Magnetization curves of an Ising model on the trellis lattice, with J₁, J₂, J₂′, J₃ and J₅

The infinite trellis lattice has sites (0,0), (0,1), repeated with periods (2,0) and (1,2), with metric R² = x² + 3y². Each site has a spin σ = ±1, and H = Σ J σᵢσⱼ, counting each pair once, with couplings labelled by symmetry class.

class | R² | example | pairs per site
1 | 3 | (0,0) to (0,1) | 1/2
2 | 4 | (1,−1) to (0,0) | 1
2′ | 4 | (0,0) to (2,0) | 1
3 | 7 | (0,0) to (2,1) | 1
5 | 13 | (0,0) to (1,2) | 2

Bound the least energy per site E₀ at each magnetization M from 0 to 1, for (J₁, J₂, J₂′, J₃, J₅) = (12, 9, 12, 5, 6), (6, 2, 4, 3, 2), (12, 2, 6, 5, 4), (6, 5, 5, 4, 1) and (6, 4, 3, 2, 1).

With spatial averages M = ⟨σ⟩ and C = ⟨σᵢσⱼ⟩, the energy per site is E = (1/2)J₁C₁ + J₂C₂ + J₂′C₂′ + J₃C₃ + 2J₅C₅. An inequality that holds in every state of a small cluster can be averaged over all the cluster's symmetry images. That makes it a linear constraint on these moments in any configuration, periodic or not. Below, a, b, c, … are the values on a cluster's sites, in order, and brackets give the classes of their pairs. Coexisting domains of two structures attain the chord between their points (M, E). Kanamori's method proves a chord to be E₀ by writing E minus the chord as a sum of nonnegative terms.

For (12, 9, 12, 5, 6), E = 6C₁ + 9C₂ + 12C₂′ + 5C₃ + 12C₅. A search of periodic cells suggests these structures, with moments (M, C₁, C₂, C₂′, C₃, C₅):
I: σ = −1 only where 2x − y ≡ 0, 3 mod 8 (4-site cell); (0, −1, 0, −1, 1, 0); E = −13
II: σ = −1 only where 4x + y ≡ 0, 1, 4, 7 mod 10 (10-site cell); (1/5, 1/5, −1/5, −3/5, −1/5, −1/5); E = −56/5
III: σ = −1 only where x ≡ 0 mod 3 (6-site cell); (1/3, 1, −1/3, −1/3, −1/3, −1/3); E = −20/3
IV: σ = −1 only where 2x − 3y ≡ 0, 9 mod 16 (8-site cell); (1/2, 0, 0, 0, 1/2, 0); E = 5/2
V: σ = −1 only where 4x + y ≡ 0, 7 mod 10 (10-site cell); (3/5, 1/5, 1/5, 1/5, 1/5, 1/5); E = 44/5
VI: σ = +1 everywhere; (1, 1, 1, 1, 1, 1); E = 44

On the pair a (0,0), b (2,0) [in class 2′], L₁ = ⟨(1−a)(1−b)⟩ = 1 − 2M + C₂′ ≥ 0.
On the triangle a (1,−2), b (0,0), c (2,0) [bc in class 2′; ab, ac in 5], ⟨(a+b+c)²⟩ = 3 + 2C₂′ + 4C₅ ≥ 1, as the sum is odd, so L₂ = 1 + C₂′ + 2C₅ ≥ 0.
On (1,−1), (0,0), (2,0) [ab, ac in 2; bc in 2′], (a+b+c)² ≥ 1 gives L₃ = 1 + 2C₂ + C₂′ ≥ 0.
On a (0,0), b (0,1), c (−1,2), d (1,2) [ab in 1; bc, bd in 2; cd in 2′; ac, ad in 5], ⟨(a+b+c+d−1)²⟩ = 5 − 8M + 2C₁ + 4C₂ + 2C₂′ + 4C₅ ≥ 1, so L₄ = 2 − 4M + C₁ + 2C₂ + C₂′ + 2C₅ ≥ 0.
On a (0,0), b (2,0), c (0,1), d (2,1), e (1,2) [ac, bd in 1; ce, de in 2; ab, cd in 2′; ad, bc in 3; ae, be in 5], ⟨(a+b+c+d+e)²⟩ = 5 + 4C₁ + 4C₂ + 4C₂′ + 4C₃ + 4C₅ ≥ 1, so L₅ = 1 + C₁ + C₂ + C₂′ + C₃ + C₅ ≥ 0.
Chord I–II is exact, as E − (9M − 13) = (5/2)L₁ + (5/2)L₂ + L₃ + L₄ + 5L₅ ≥ 0.
On the sites of L₅, ⟨(a+b+c+d+e−2)²⟩ = 9 − 20M + 4C₁ + 4C₂ + 4C₂′ + 4C₃ + 4C₅ ≥ 1, so L₆ = 2 − 5M + C₁ + C₂ + C₂′ + C₃ + C₅ ≥ 0.
Chord II–III is exact, as E − (34M − 18) = (5/2)L₁ + (5/2)L₂ + L₃ + L₄ + 5L₆ ≥ 0.
On (0,0), (1,2) [in class 5], L₇ = ⟨(1−a)(1−b)⟩ = 1 − 2M + C₅ ≥ 0.
On (1,−1), (0,0) [in class 2], L₈ = ⟨(1−a)(1−b)⟩ = 1 − 2M + C₂ ≥ 0.
Chord III–IV is exact, as E − (55M − 25) = 6L₁ + L₄ + 5L₆ + 5L₇ + 2L₈ ≥ 0.
On (0,0), (0,1) [in class 1], L₉ = ⟨(1−a)(1−b)⟩ = 1 − 2M + C₁ ≥ 0.
Chord IV–V is exact, as E − (63M − 29) = 7L₁ + 5L₆ + 7L₇ + 4L₈ + L₉ ≥ 0.
On (0,0), (2,1) [in class 3], L₁₀ = ⟨(1−a)(1−b)⟩ = 1 − 2M + C₃ ≥ 0.
Chord V–VI is exact, as E − (88M − 44) = 12L₁ + 12L₇ + 9L₈ + 6L₉ + 5L₁₀ ≥ 0.

So in a field, with energy E − hM, M = 0 for 0 < h < 9, M = 1/5 for 9 < h < 34, M = 1/3 for 34 < h < 55, M = 1/2 for 55 < h < 63, M = 3/5 for 63 < h < 88 and M = 1 for h > 88. A linear program at fixed M also bounds E₀, starting from the range that the one-site moment leaves each term alone (Fréchet's inequalities). The table gives its bound at the M of I, II, III, IV and V as larger clusters are admitted, and the worst gap there, relative to the 13 by which I beats a random arrangement with the same M, which has E = 0.

M | 0 | 1/5 | 1/3 | 1/2 | 3/5 | gap
each term alone (Fréchet) | −44 | −132/5 | −44/3 | 0 | 44/5 | 238%
plus L on ≤ 3 sites | −23 | −18 | −44/3 | 0 | 44/5 | 77%
plus L on ≤ 4 sites | −23 | −72/5 | −26/3 | 0 | 44/5 | 77%
plus L on ≤ 5 sites | −13 | −56/5 | −20/3 | 5/2 | 44/5 | 0

For (6, 2, 4, 3, 2), E = 3C₁ + 2C₂ + 4C₂′ + 3C₃ + 4C₅. The candidates are:
I: M = 0, E = −4
II: M = 1/5, E = −18/5
VII: σ = −1 only where 2x + 3y ≡ 0, 5 mod 6 (6-site cell); (1/3, −1/3, 1/3, −1/3, 1/3, −1/3); E = −2
VIII: σ = −1 only at (0,0), (1,3), with periods (4,0), (2,4) (8-site cell); (1/2, 0, 1/2, 0, 0, 0); E = 1
V: M = 3/5, E = 16/5
VI: M = 1, E = 16

On the rectangle a (0,0), b (2,0), c (0,1), d (2,1) [ac, bd in 1; ab, cd in 2′; ad, bc in 3], ⟨(a+b+c+d−1)²⟩ = 5 − 8M + 4C₁ + 4C₂′ + 4C₃ ≥ 1, so L₁₁ = 1 − 2M + C₁ + C₂′ + C₃ ≥ 0.
Chord I–II is exact, as E − (2M − 4) = L₂ + 2L₅ + L₁₁ ≥ 0.
Chord II–VII is exact, as E − (12M − 6) = L₂ + 2L₆ + L₁₁ ≥ 0.
Chord VII–VIII is exact, as E − (18M − 8) = L₁ + 2L₆ + 2L₇ + L₁₁ ≥ 0.
Chord VIII–V is exact, as E − (22M − 10) = 2L₁ + 2L₆ + 2L₇ + L₉ + L₁₀ ≥ 0.
Chord V–VI is exact, as E − (32M − 16) = 4L₁ + 4L₇ + 2L₈ + 3L₉ + 3L₁₀ ≥ 0.
So M = 0 for 0 < h < 2, M = 1/5 for 2 < h < 12, M = 1/3 for 12 < h < 18, M = 1/2 for 18 < h < 22, M = 3/5 for 22 < h < 32 and M = 1 for h > 32. At M = 1/5 the linear program's bound, with Fréchet's inequalities always kept, drops from −18/5 to −22/5 without L₂ and −24/5 without L₁₁. No other single L matters there.

For (12, 2, 6, 5, 4), E = 6C₁ + 2C₂ + 6C₂′ + 5C₃ + 8C₅. The candidates are:
IX: σ = −1 only where x + y ≡ 0 mod 2 (4-site cell); (0, −1, 1, 1, −1, −1); E = −11
VII: M = 1/3, E = −13/3
VIII: M = 1/2, E = 1
V: M = 3/5, E = 27/5
VI: M = 1, E = 27

On a (0,0), b (2,0), c (0,1), d (1,2) [ac in 1; cd in 2; ab in 2′; bc in 3; ad, bd in 5], ⟨(a+b+c+d−1)²⟩ = 5 − 8M + 2C₁ + 2C₂ + 2C₂′ + 2C₃ + 4C₅ ≥ 1, so L₁₂ = 2 − 4M + C₁ + C₂ + C₂′ + C₃ + 2C₅ ≥ 0.
Chord IX–VII is exact, as E − (20M − 11) = L₂ + 2L₇ + L₉ + 3L₁₁ + 2L₁₂ ≥ 0.
Chord VII–VIII is exact, as E − (32M − 15) = L₁ + 2L₆ + 6L₇ + L₉ + 3L₁₁ ≥ 0.
Chord VIII–V is exact, as E − (44M − 21) = 4L₁ + 2L₆ + 6L₇ + 4L₉ + 3L₁₀ ≥ 0.
Chord V–VI is exact, as E − (54M − 27) = 6L₁ + 8L₇ + 2L₈ + 6L₉ + 5L₁₀ ≥ 0.
So M = 0 for 0 < h < 20, M = 1/3 for 20 < h < 32, M = 1/2 for 32 < h < 44, M = 3/5 for 44 < h < 54 and M = 1 for h > 54. At M = 0 the linear program's bound drops from −11 to −13 without L₂. No other single L matters there.

For (6, 5, 5, 4, 1), E = 3C₁ + 5C₂ + 5C₂′ + 4C₃ + 2C₅. The candidates are:
X: σ = −1 only where 2x − y ≡ 0, 7 mod 8 (4-site cell); (0, 1, 0, −1, −1, 0); E = −6
II: M = 1/5, E = −23/5
XI: σ = −1 only where 2x − y ≡ 0, 1 mod 6 (6-site cell); (1/3, −1/3, −1/3, −1/3, 1/3, 1/3); E = −7/3
XII: σ = −1 only where 2x − y ≡ 3 mod 8 (4-site cell); (1/2, 0, 0, 0, 0, 1/2); E = 1
V: M = 3/5, E = 19/5
VI: M = 1, E = 19

On a (−1,−1), b (1,−1), c (−2,0), d (0,0), e (2,0), f (0,1), add these lines, whose means follow the arrows:
  −(a + b + c + d + e + f) → −6M
  df → C₁
  ac + ad + bd + be → 4C₂
  ab + cd + de → 3C₂′
  cf + ef → 2C₃
Over 2⁶ states the least sum is −4, so L₁₃ = 4 − 6M + C₁ + 4C₂ + 3C₂′ + 2C₃ ≥ 0.
On a (−2,0), b (0,0), c (2,0), d (0,1), e (−1,2), f (1,2), add:
  −(e + f) − 2(a + b + c + d) → −10M
  2bd → 2C₁
  de + df → 2C₂
  2(ab + bc) + ef → 5C₂′
  2(ad + cd) → 4C₃
  2(ae + cf) + be + bf → 6C₅
Over 2⁶ states the least sum is −7, so L₁₄ = 7 − 10M + 2C₁ + 2C₂ + 5C₂′ + 4C₃ + 6C₅ ≥ 0.
Chord X–II is exact, as E − (7M − 6) = (1/10)L₃ + (7/5)L₅ + (3/5)L₁₁ + (4/5)L₁₃ + (1/10)L₁₄ ≥ 0.
On a (0,0), b (2,0), c (−2,1), d (0,1), e (2,1), f (−1,2), g (1,2), add:
  −(c + f) − 2(a + b + d + e + g) → −12M
  ad + be → 2C₁
  cf + df + dg + eg → 4C₂
  ab + cd + de + fg → 4C₂′
  ac + ae + bd → 3C₃
  bg → C₅
Over 2⁷ states the least sum is −6, so L₁₅ = 6 − 12M + 2C₁ + 4C₂ + 4C₂′ + 3C₃ + C₅ ≥ 0.
Chord II–XI is exact, as E − (17M − 8) = L₆ + L₁₅ ≥ 0.
On a (0,0), b (2,0), c (0,1), d (2,1), e (−1,2), f (1,2), add:
  −(a + e) − 2(b + c + d + f) → −10M
  bd → C₁
  ce + cf + df → 3C₂
  ab + cd + ef → 3C₂′
  ad + bc → 2C₃
  bf − ae → 0, in class 5
Over 2⁶ states the least sum is −5, so L₁₆ = 5 − 10M + C₁ + 3C₂ + 3C₂′ + 2C₃ ≥ 0.
Chord XI–XII is exact, as E − (20M − 9) = 2L₆ + L₁₆ ≥ 0.
Chord XII–V is exact, as E − (28M − 13) = 3L₁ + 2L₆ + 3L₈ + L₉ + 2L₁₀ ≥ 0.
Chord V–VI is exact, as E − (38M − 19) = 5L₁ + 2L₇ + 5L₈ + 3L₉ + 4L₁₀ ≥ 0.
So M = 0 for 0 < h < 7, M = 1/5 for 7 < h < 17, M = 1/3 for 17 < h < 20, M = 1/2 for 20 < h < 28, M = 3/5 for 28 < h < 38 and M = 1 for h > 38. At M = 0 the linear program's bound drops from −6 to −7 without L₅ and −19/3 without L₁₁. No other single L matters there.

For (6, 4, 3, 2, 1), E = 3C₁ + 4C₂ + 3C₂′ + 2C₃ + 2C₅. The candidates are:
XIII: σ = −1 only where y ≡ 0 mod 2 (2-site cell); (0, −1, −1, 1, −1, 1); E = −4
XIV: σ = −1 only at (0,−3), (1,−1), (0,0), (4,0), (2,1), (−1,2), (1,3), (0,4), with periods (6,0), (3,6) (18-site cell); (1/9, −7/9, −1/3, −1/3, 1/3, 1/9); E = −34/9
XV: σ = −1 only where 2x − 9y ≡ 0, 3, 4, 16, 19, 24, 27, 39 mod 40 (20-site cell); (1/5, −3/5, −2/5, −1/5, 1/5, 1/5); E = −16/5
XI: M = 1/3, E = −2
V: M = 3/5, E = 14/5
VI: M = 1, E = 14

Chord XIII–XIV is exact, as E − (2M − 4) = L₃ + 2L₅ + L₉ ≥ 0.
On a (−2,0), b (0,0), c (2,0), d (−2,1), e (0,1), f (2,1), g (−1,2), k (1,2), l (−1,3), m (1,3), add:
  −(l + m) − 2(a + b + c + d + f) − 3(g + k) − 4e → −22M
  2(ad + be + cf + gl + km) → 10C₁
  4(eg + ek) + 3(dg + fk) → 14C₂
  3gk + 2(de + ef) + ab + bc → 9C₂′
  ae + bd + bf + ce + gm + kl → 6C₃
  ag + bg + bk + ck + dl + el + em + fm → 8C₅
  ac − df → 0, in a further class 6, with R² = 16
Over 2¹⁰ states the least sum is −15, so L₁₇ = 15 − 22M + 10C₁ + 14C₂ + 9C₂′ + 6C₃ + 8C₅ ≥ 0.
Chord XIV–XV is exact, as E − ((13/2)M − 9/2) = (1/4)L₃ + (1/2)L₁₁ + (1/4)L₁₇ ≥ 0.
On a (1,−1), b (0,0), c (2,0), d (0,1) [bd in 1; ab, ac in 2; bc in 2′; cd in 3; ad in 5], ⟨(a+b+c+d−1)²⟩ = 5 − 8M + 2C₁ + 4C₂ + 2C₂′ + 2C₃ + 2C₅ ≥ 1, so L₁₈ = 2 − 4M + C₁ + 2C₂ + C₂′ + C₃ + C₅ ≥ 0.
Chord XV–XI is exact, as E − (9M − 5) = (1/2)L₃ + (1/2)L₄ + (1/2)L₉ + L₁₁ + L₁₈ ≥ 0.
Chord XI–V is exact, as E − (18M − 8) = L₁ + 2L₆ + 2L₈ + L₉ ≥ 0.
Chord V–VI is exact, as E − (28M − 14) = 3L₁ + 2L₇ + 4L₈ + 3L₉ + 2L₁₀ ≥ 0.
So M = 0 for 0 < h < 2, M = 1/9 for 2 < h < 13/2, M = 1/5 for 13/2 < h < 9, M = 1/3 for 9 < h < 18, M = 3/5 for 18 < h < 28 and M = 1 for h > 28. At M = 0 the linear program's bound drops from −4 to −19/4 without L₃ and −9/2 without L₅. No other single L matters there.

The searches whose results were kept took 0.6 s.